15 spin-polarized electrons in a two-dimensional parabolic dot

N = 15 spin-polarized electrons have H = Σ½(pᵢ² + rᵢ²) + ΣV(rᵢⱼ) on ℝ², in oscillator units, with V = 4/r for each of 105 pair distances r. The ratio of the oscillator length to the effective Bohr radius is thus 4. E is the ground-state energy.

Bounds are rounded outwards (lower ones down, upper ones up), and the constants in the Onsager bound in the safe direction. Gaps come from the printed numbers.

Filling shells gives 1 × 1 + 2 × 2 + 3 × 3 + 4 × 4 + 5 × 5 = 55 for V = 0, of which 54 is internal. Keeping fractions x of the internal kinetic energy and y of the trap leaves 54√(xy).

Tangent: convexity in r² gives 1/r ≥ 3/(2 × 4.2) − r²/(2 × 4.2³). Over 105 pairs that uses 15 × 4/4.2³ = 0.80985 of the trap, so E ≥ 1 + 54√0.19015 + 630/4.2, at least 174.54.

Pairs: give them 0.2 of the kinetic energy and 0.85 of the trap, as 0.4p²/15 + 0.85r²/30 + 4/r each. Its levels are certified to be at least 1.5009 in odd states. So E ≥ 1 + 54√(0.8 × 0.15) + 105 × 1.5009 ≥ 177.30. Giving them everything, as Hall and Post do, yields 174.93.

Onsager: centre a countercharge 15 on the centre of mass, ρ = 0, with surface density ∝ √(5.55² − ρ²). In the plane its potential is at least 11.25π(1 − ρ²/61.605)/5.55, and its self-energy is 67.5π/5.55. Spreading each electron on a sphere of radius 5.55/√45 costs at most √45/5.55. As field energy is positive, ΣV + 0.826958 × ½Σρᵢ² ≥ 4 × (57.3128 − 18.1303) up to rounding, so E ≥ 1 + 54√0.173042 + 156.7300, at least 180.19.

From above, take the closed-shell determinant at internal frequency Ω. By relative quanta q, with 1/r in units of √(πΩ/2):
q | pairs | ⟨1/r⟩ | product
1 | 165/4 | 1/2 | 20.625
3 | 585/16 | 3/8 | 13.711
5 | 165/8 | 5/16 | 6.445
7 | 105/16 | 35/128 | 1.794
The sum is 42.575, so the energy is 1 + 27(Ω + 1/Ω) + 213.439√Ω, and Ω = 0.36 gives E ≤ 213.79.

Relative to the shift 213.79 − 55, the gaps are 25% for the tangent, 23% for pairs and 21% for Onsager, so 180.19 ≤ E ≤ 213.79.

For other N:
N | free | tangent point | tangent bound | radius | Onsager | Ω | upper
7 | 18 | 3.35 | 47.20 | 4.55 | 43.00 | 0.44 | 55.54
14 | 50 | 4.1 | 155.38 | 5.45 | 158.84 | 0.37 | 189.78
16 | 61 | 4.3 | 194.93 | 5.7 | 203.04 | 0.36 | 239.70
30 | 156 | 5.2 | 562.26 | 6.85 | 631.54 | 0.32 | 711.67